Is there a gap in a qutrit chain with the moves 01 ↔ 10, 02 ↔ 11 and 12 ↔ 21?

Each site of an infinite chain has the states |0⟩, |1⟩, |2⟩, and H = Σhᵢ, where hᵢ acts on 2 consecutive sites as 3P₁ + 3P₂ + P₃ + (1/2)P₄, with orthogonal projectors on
P₁: |01⟩ + 2|10⟩
P₂: 3|02⟩ − |11⟩
P₃: |12⟩ − 2|21⟩
P₄: |20⟩
Bound Δ, the infimum of the positive spectrum over all finite defects and domain walls between zero-energy states.

All bounds are rounded outwards (lower ones down, upper ones up). The percentage width comes from the printed bounds, as does the percentage after “at least”, which is rounded down.

The moves conserve the count N(1) + 2N(2). Up to period 3, the repeating patterns on which no term acts are 0 and 2.

Upper bounds. H maps a finite defect in such patterns only to other shapes and positions of it, and any positive level among these is at least Δ (z is the Bloch phase per step, tried at ±1). A search of hundreds of defects for low levels gave these examples:
- …000 1 000… only hops, in steps of 1. On it 5H = 15 + 6z + 6z⁻¹. At z = −1 this is 3/5.
- …222 000… cannot move. On it H = 1/2.
- …222 1 222… only hops, in steps of 1. On it 5H = 5 − 2z − 2z⁻¹. At z = 1 this is 1/5.
- …000 2000 222… reaches more than 1000 shapes. Keeping 3, 10, 40, 200, 1000 of them, always adding the narrowest neighbour (widths up to 5, 5, 5, 6, 8), and minimizing ⟨H²⟩/⟨H⟩, which ignores zero modes, gives Δ ≤ 4.38, 4.02, 0.190, 0.140, 0.127.

On 3 sites, h₁+h₂ splits the strings on which it acts into connected classes:
001 010 100: [[3,6,0], [6,15,6], [0,6,12]]/5, eigenvalues 0, 9/5, 21/5
002 011 020 101 110: [[27,−9,0,0,0], [−9,9,0,12,0], [0,0,32,0,−9], [0,12,0,30,12], [0,0,−9,12,27]]/10, eigenvalues 0.00201, 1.60, 2.89, 3.44, …
012 021 102 111: [[8,−4,12,0], [−4,35,0,−9], [12,0,51,−9], [0,−9,−9,6]]/10, characteristic polynomial 2500x⁴ − 25000x³ + 67875x² − 35100x + 3888, eigenvalues 0.154, 0.477, 3.80, 5.57
022 112 121 202 211: [[27,−9,0,0,0], [−9,5,−4,0,0], [0,−4,10,0,−4], [0,0,0,32,−9], [0,0,−4,−9,11]]/10, eigenvalues 0.00193, 0.581, 1.35, 3.03, …
120 201 210: [[7,0,−4], [0,11,12], [−4,12,32]]/10, characteristic polynomial 100x³ − 500x² + 493x − 128, eigenvalues 0.434, 0.778, 3.79
122 212 221: [[1,−2,0], [−2,5,−2], [0,−2,4]]/5, eigenvalues 0, 3/5, 7/5
200 (and 1 more with this spectrum): 1/2

Lower bounds. Let εₘ be the least nonzero level of m consecutive terms with open ends. Terms more than 1 apart commute, so their products are ≥ 0, and ‖h‖ ≤ 3. Squaring the block and adding its translates, as Knabe did, then gives Δ ≥ (mεₘ − 3)/(m − 1), which no length below makes positive. More flexibly, a semidefinite program makes Σᵢⱼhᵢhⱼ/(m − |i − j|) − γΣhᵢ/m + Y⊗1 − 1⊗Y ≥ 0 on the block, where Y acts on the excited states of m − 1 terms, within each class of strings that they connect. Over all translates Y cancels and only distant products are missing, so H² ≥ γH and Δ ≥ γ.
m | largest matrix | εₘ ≥ | in the class of | unknowns in Y | γ | seconds
2 | 5 | 0.00193 | 022 | 4 | fails (≈ −1.3) | 0.03
3 | 12 | 0.00194 | 0222 | 54 | fails (≈ −0.067) | 0.05
4 | 30 | 0.00192 | 02222 | 371 | 0.0776 | 0.3
5 | 76 | 0.00192 | 022222 | 2625 | 0.102 | 5
6 | 196 | 0.00192 | 0222222 | – | not run | 0.3

What mattered at m = 4. Each version of that inequality is limited by a worst block state (uncertified), whose products at distance 0, 1, … add up to about the best γ, in units of its energy. With Y = 0 it has 1, 19, 50, 30% of its energy on successive terms, whereas Y forces equal shares.
version | % of its energy in the leading parts of h | products by distance | γ
Y = 0 | P₂: 40, P₁: 39, P₃: 21, the rest: <1 | 2.581, −3.373, 0.190, 0.003 | none
no products beyond distance 1 | P₂: 38, P₁: 36, P₃: 25, P₄: 1 | 2.462, −2.817 | none
full | P₂: 39, P₁: 33, P₃: 28, the rest: <1 | 2.4387, −2.5518, 0.1861, 0.0047 | 0.0776

So 0.102 ≤ Δ ≤ 0.127, a width of 20% of the upper bound. The level ε₆ ≤ 0.00193, with 80, 19, 1, <1, ≈0, ≈0% of its energy on successive terms, lies at least 98% below Δ: the ends put it inside the bulk gap.